Handy–Bessis bounds for the Cornell potential −2/r + r (three dimensions, ℓ = 2)

A particle in three dimensions has H = p² + V(r), with V = −2/r + r and ħ = 2m = 1. Its angular momentum is ℓ = 2. Bound the lowest level of this sector, E₀.

Bounds, including derived ones, are rounded outwards (lower ones down, upper ones up). Widths and widening factors come from the printed numbers.

The reduced radial function u obeys −u″ + Uu = Eu, with U = 6r⁻² − 2r⁻¹ + r, and vanishes at the origin like r³. The lowest state has no node, so μₜ = ∫rᵗ Gu dr, with G = r³, are the moments of a positive measure. For a test function Gh, (H − E)Gh = GR with
  R = −h″ − 6r⁻¹h′ + (r − 2r⁻¹ − E)h.
At E = E₀, ∫GRu dr = 0. Taking h = rᵗ gives
  μₜ₊₁ − Eμₜ − 2μₜ₋₁ − t(t + 5)μₜ₋₂ = 0
With μ₀ = 1, in terms of E and μ₁,
  μ₋₁ = −0.5E + 0.5μ₁
  μ₂ = 2 − 3E + 3μ₁ + Eμ₁
  μ₃ = 14 + 2E − 3E² + 2μ₁ + 3Eμ₁ + E²μ₁
  μ₄ = 4 + 8E + 2E² − 3E³ + 30μ₁ + 4Eμ₁ + 3E²μ₁ + E³μ₁
  μ₅ = 100 − 100E + 2E² + 2E³ − 3E⁴ + 112μ₁ + 72Eμ₁ + 6E²μ₁ + 3E³μ₁ + E⁴μ₁

Their Hankel matrix must be positive, also when weighted by r⁻¹. For instance,
  μ₂ − μ₁² = 2 − 3E + 3μ₁ + Eμ₁ − μ₁² ≥ 0
  μ₁μ₃ − μ₂² = −4 + 12E − 9E² + 2μ₁ + 16Eμ₁ + 3E²μ₁ − 7μ₁² − 3Eμ₁² ≥ 0
Where that fails, some h has R > 0, which the integral above forbids at E₀. At E = 3.2,
  h = r⁵ + 1000r⁴ − 21000r³ + 167000r² − 598700r + 824500
  h′ = 5r⁴ + 4000r³ − 63000r² + 334000r − 598700
  h″ = 20r³ + 12000r² − 126000r + 334000
  R = r⁶ + 996.8r⁵ − 24202r⁴ + 232150r³ − 1127100r² + 2910340r − 3779000 + 1943200r⁻¹
R is positive for r > 0, with minimum 1200 at r ≈ 3.89. As h > 0 too, the local energy E + R/h exceeds E, and E₀ > 3.2 (Barta).
At E = 3.8,
  h = r⁷ + 1000r⁶ − 28000r⁵ + 300000r⁴ − 1470000r³ + 2570000r² + 3300000r − 12620000
  h′ = 7r⁶ + 6000r⁵ − 140000r⁴ + 1200000r³ − 4410000r² + 5140000r + 3300000
  h″ = 42r⁵ + 30000r⁴ − 560000r³ + 3600000r² − 8820000r + 5140000
  R = r⁸ + 996.2r⁷ − 31802r⁶ + 404316r⁵ − 2620000r⁴ + 8956000r³ − 14326000r² + 4980000r + 5376000 + 5440000r⁻¹
R is positive for r > 0, with minimum 7800 at r ≈ 3.28. Here h changes sign at r ≈ 4.45. Kept only where h < 0, so that hR < 0, the test function is a trial state of energy below E, so E₀ < 3.8.
The table has the best bounds found as more moments are used, each with an exactly checked h. Diagonalization guides the search for E. The interval's width is relative to the first excitation energy in this sector, E₁ − E₀ ≈ 1.51.

moments up to | matrix size | E₀ | width | seconds
r² | 2 | none | — | 0.01
r⁴ | 3 | [2.20, 6.41] | 2.8 | 0.03
r⁶ | 4 | [3.26, 5.20] | 1.3 | 0.03
r⁸ | 5 | [3.389, 3.70] | 0.21 | 0.03
r¹⁰ | 6 | [3.418, 3.445] | 0.018 | 0.04
r¹² | 7 | [3.423, 3.4338] | 0.0072 | 0.04
r¹⁴ | 8 | [3.43125, 3.43212] | 5.8×10⁻⁴ | 0.05
r¹⁶ | 9 | [3.43167, 3.43202] | 2.3×10⁻⁴ | 0.06
r²⁰ | 11 | [3.431733, 3.4317426] | 6.4×10⁻⁶ | 0.09
r²⁴ | 13 | [3.43174043, 3.43174068] | 1.7×10⁻⁷ | 0.1

With moments up to r¹⁰: leaving out the matrix weighted by r⁻¹ widens the interval to [3.418, 3.50], by a factor of 3.0. Any positive factor may multiply both the measure and the test function, which changes the recursion. With moments up to r¹⁰, and factors scaled to the diagonalized state's size:

factor | E₀ | width
exp(−0.6r) | [3.4307, 3.4341] | 0.0023
exp(−1.4r) | [3.43130, 3.43182] | 3.4×10⁻⁴
exp(−3r) | [3.4310, 3.43180] | 5.3×10⁻⁴

With the factor exp(−1.4r),
  R = −h″ + (2.8 − 6r⁻¹)h′ + (r − 1.96 + 6.4r⁻¹ − E)h
  μₜ₊₁ − [1.96 + E]μₜ + 0.4(7t + 16)μₜ₋₁ − t(t + 5)μₜ₋₂ = 0
At E = 3.42,
  h = r⁵ + 300r⁴ − 3400r³ + 9000r² + 4350r + 11600
  h′ = 5r⁴ + 1200r³ − 10200r² + 18000r + 4350
  h″ = 20r³ + 3600r² − 20400r + 18000
  R = r⁶ + 294.62r⁵ − 4993.6r⁴ + 32522r³ − 105190r² + 177797r − 148388 + 48140r⁻¹
R is positive for r > 0, with minimum 32 at r ≈ 2.52. Also h > 0, so E₀ > 3.42.
At E = 3.434,
  h = r⁷ + 3000r⁶ − 47000r⁵ + 230000r⁴ − 219500r³ − 304000r² − 2220000r − 1875000
  h′ = 7r⁶ + 18000r⁵ − 235000r⁴ + 920000r³ − 658500r² − 608000r − 2220000
  h″ = 42r⁵ + 90000r⁴ − 940000r³ + 2760000r² − 1317000r − 608000
  R = r⁸ + 2994.606r⁷ − 63156r⁶ + 553034r⁵ − 2616920r⁴ + 7277983r³ − 12108824r² + 11719680r − 6054250 + 1320000r⁻¹
R is positive for r > 0, with minimum 950 at r ≈ 1.85. Here h changes sign at r ≈ 6.13, so E₀ < 3.434.

moments up to | E₀ with this factor | width | seconds
r² | ≥ 3.16 | — | 0.01
r⁴ | [3.24, 3.51] | 0.18 | 0.02
r⁶ | [3.422, 3.461] | 0.026 | 0.03
r⁸ | [3.4299, 3.4336] | 0.0025 | 0.03
r¹⁰ | [3.43130, 3.43182] | 3.4×10⁻⁴ | 0.03
r¹² | [3.431732, 3.43181] | 5.2×10⁻⁵ | 0.04
r¹⁴ | [3.4317357, 3.4317419] | 4.1×10⁻⁶ | 0.05
r¹⁶ | [3.43174035, 3.43174073] | 2.5×10⁻⁷ | 0.06

Together, these bounds put E₀ in [3.43174043, 3.43174068].

Perturbation theory about the Coulomb potential −8.4/r, whose lowest state is r³ exp(−1.4r), multiplies that state by 1 + h₁ + h₂ + …, with
  h₁ = (448r − 75r²)/420
  h₂ = (8607496r² − 3030300r³ + 275625r⁴)/17287200
Its partial sums, of the terms as rounded, compare with the best bounds on E₀ as follows.

order | energy term | sum | (sum − nearer bound)/(E₁ − E₀)
0 and 1 | 529/150 ≈ 3.5267 | 3.5267 | 0.063
2 | ≈ −0.1441 | 3.3826 | −0.033
3 | ≈ 0.0857 | 3.4683 | 0.024
4 | ≈ −0.0868 | 3.3815 | −0.033
5 | ≈ 0.1653 | 3.5468 | 0.076
6 | ≈ −0.4464 | 3.1004 | −0.22

Let E* be the lowest level for ℓ = 3. With test functions r⁴ exp(−1.4r) h,
  R = −h″ + (2.8 − 8r⁻¹)h′ + (r − 1.96 + 9.2r⁻¹ − E)h
  μₜ₊₁ − [1.96 + E]μₜ + 0.4(7t + 23)μₜ₋₁ − t(t + 7)μₜ₋₂ = 0
  μ₋₁ = (49 + 25E − 25μ₁)/230
  μ₂ = (−5920 + 500E + 627μ₁ + 575Eμ₁)/575
  μ₃ = (−31330 − 123500E + 12500E² − 182027μ₁ + 43850Eμ₁ + 14375E²μ₁)/14375
At E = 4.37,
  h = r⁵ + 200r⁴ − 2600r³ + 8600r² − 1300r + 9000
  h′ = 5r⁴ + 800r³ − 7800r² + 17200r − 1300
  h″ = 20r³ + 2400r² − 15600r + 17200
  R = r⁶ + 193.67r⁵ − 3842.8r⁴ + 29078r³ − 110298r² + 222509r − 227370 + 93200r⁻¹
R is positive for r > 0, with minimum 140 at r ≈ 2.80. Also h > 0, so E* > 4.37.
At E = 4.43,
  h = r⁵ − 26r⁴ + 220r³ − 540r² − 450r
  h′ = 5r⁴ − 104r³ + 660r² − 1080r − 450
  h″ = 20r³ − 312r² + 1320r − 1080
  R = r⁶ − 32.39r⁵ + 409.34r⁴ − 2536.2r³ + 8016.6r² − 11716.5r + 4320 + 3600r⁻¹
R is positive for r > 0, with minimum 5.4 at r ≈ 2.29. Here h changes sign at r ≈ 6.67, so E* < 4.43.
Moments up to r¹⁶ put E* in [4.39109554, 4.39109625], and E* − E₀ in [0.95935486, 0.95935582].